The order of the low levels of two electrons on two charges 5/4 at R = 3 bohr

Two electrons move in the continuum around fixed point charges: X(1) and X(2) are a distance R apart, where R = 3. In atomic units Ĥ = h₁ + h₂ + 1/r₁₂, with h = −∇²/2 − (5/4)/r_X(1) − (5/4)/r_X(2). Energies omit the Coulomb energy among the centres, (25/16)/3 ≈ 0.521. The point group is D∞h, of whose rotations about the z axis only multiples of 45° are used to sort the states. Levels are numbered 1¹Σg⁺, 2¹Σg⁺, … in each sector. How much of their order can be proved?

Bounds are rounded outwards (lower ones down, upper ones up). Gaps come from the printed numbers.

The states of h below −0.159 are counted by the eigenvalues above 1 of its Birman–Schwinger kernel. Expanding that in 1300 Sturmians, with a bound on the rest, shows that eigenvalue number 30 is at most 0.962, so there are only 29: 5×σg + 4×σu + 4×πu + 2×πg + 2×δg + δu + φu. Gaussian orbitals |i⟩ approximate those, and 2×σg + πg + σu + πu more allow for correlation. Bounds on their residuals prove h ≥ Σ eᵢ|i⟩⟨i| − 0.159(1 − P), where P projects on all 36. These are the main ones used below, with their radius about the centre of charge and their e:

orbital | √⟨r²⟩ | e
1σg | 1.80 | −1.2814
1σu | 2.05 | −1.0926
1πu | 3.10 | −0.5612
2σg | 4.38 | −0.4615
2σu | 5.1 | −0.3866

Without repulsion a configuration has its bare energy, the sum of its e. A state with an electron outside P is only known to lie above −1.2814 − 0.159 = −1.4404, a ceiling on every bound from these orbitals. Bazley's projection restores part of the repulsion: by Cauchy–Schwarz, 1/r₁₂ is at least the operator that is (Q r₁₂ Q)⁻¹ on a set Q of configurations and 0 elsewhere, so that replacement lowers every level. Here Q holds all 1296 products, and the true Ĥ in the same space gives upper bounds (12 s). Each gap is relative to the level's distance below the one-electron ion at −1.281.

level | leading configuration (uncertified) | its bare energy | lower | upper | gap
1¹Σg⁺ | (1σg)² 81% | −1.2814 − 1.2814 = −2.5628 | −2.115 | −2.104 | 1.3%
1³Σu⁺ | 1σg 1σu 98% | −1.2814 − 1.0926 = −2.3740 | −2.047 | −2.042 | 0.66%
1¹Σu⁺ | 1σg 1σu 84% | −1.2814 − 1.0926 = −2.3740 | −1.735 | −1.692 | 10%
2¹Σg⁺ | (1σu)² 66% | −1.0926 − 1.0926 = −2.1852 | −1.659 | −1.626 | 9.6%
1³Πu | 1σg 1πu 89% | −1.2814 − 0.5612 = −1.8426 | −1.546 | −1.541 | 1.9%
1¹Πu | 1σg 1πu 78% | −1.2814 − 0.5612 = −1.8426 | −1.521 | −1.513 | 3.4%
1³Σg⁺ | 1σg 2σg 88% | −1.2814 − 0.4615 = −1.7429 | −1.514 | −1.511 | 1.3%
3¹Σg⁺ | 1σg 2σg 70% | −1.2814 − 0.4615 = −1.7429 | −1.497 | −1.488 | 4.3%
2³Σu⁺ | 1σg 2σu 82% | −1.2814 − 0.3866 = −1.6680 | −1.466 | −1.461 | 2.8%
2¹Σu⁺ | 1σg 2σu 66% | −1.2814 − 0.3866 = −1.6680 | −1.459 | −1.451 | 4.7%

The same calculation puts every other level at −1.442 or above, so exactly 5·1 + 1·2 + 3·3 + 1·6 = 22 states lie lower, counting each level's spin and spatial degeneracy. The proved order is 1¹Σg⁺ < 1³Σu⁺ < 1¹Σu⁺ < 2¹Σg⁺ < 1³Πu < {1¹Πu, 1³Σg⁺} < 3¹Σg⁺ < 2³Σu⁺ < 2¹Σu⁺, with overlapping enclosures in braces.

Separate Temple–Lehmann bounds with correlated Gaussians narrow 1¹Σg⁺ to [−2.10612455, −2.10612016], 1³Σu⁺ to [−2.04305650, −2.04305491] and 1¹Σu⁺ to [−1.70060958, −1.70060458].

Where one configuration makes up at least half of both a triplet and a singlet of the same symmetry, the best of these enclosures test Hund's rule. The means are those of the pure configuration in each spin:

configuration | levels | ⟨r₁₂⟩ | ⟨1/r₁₂⟩ | singlet − triplet | lower level
1σg 1σu | 1³Σu⁺, 1¹Σu⁺ | 3.24, 1.68 | 0.342, 0.809 | [0.34244533, 0.34245192] | triplet
1σg 1πu | 1³Πu, 1¹Πu | 3.49, 3.16 | 0.335, 0.405 | [0.020, 0.033] | triplet
1σg 2σg | 1³Σg⁺, 3¹Σg⁺ | 4.46, 4.38 | 0.261, 0.307 | [0.014, 0.026] | triplet
1σg 2σu | 2³Σu⁺, 2¹Σu⁺ | 5.02, 4.99 | 0.238, 0.269 | [0.002, 0.015] | triplet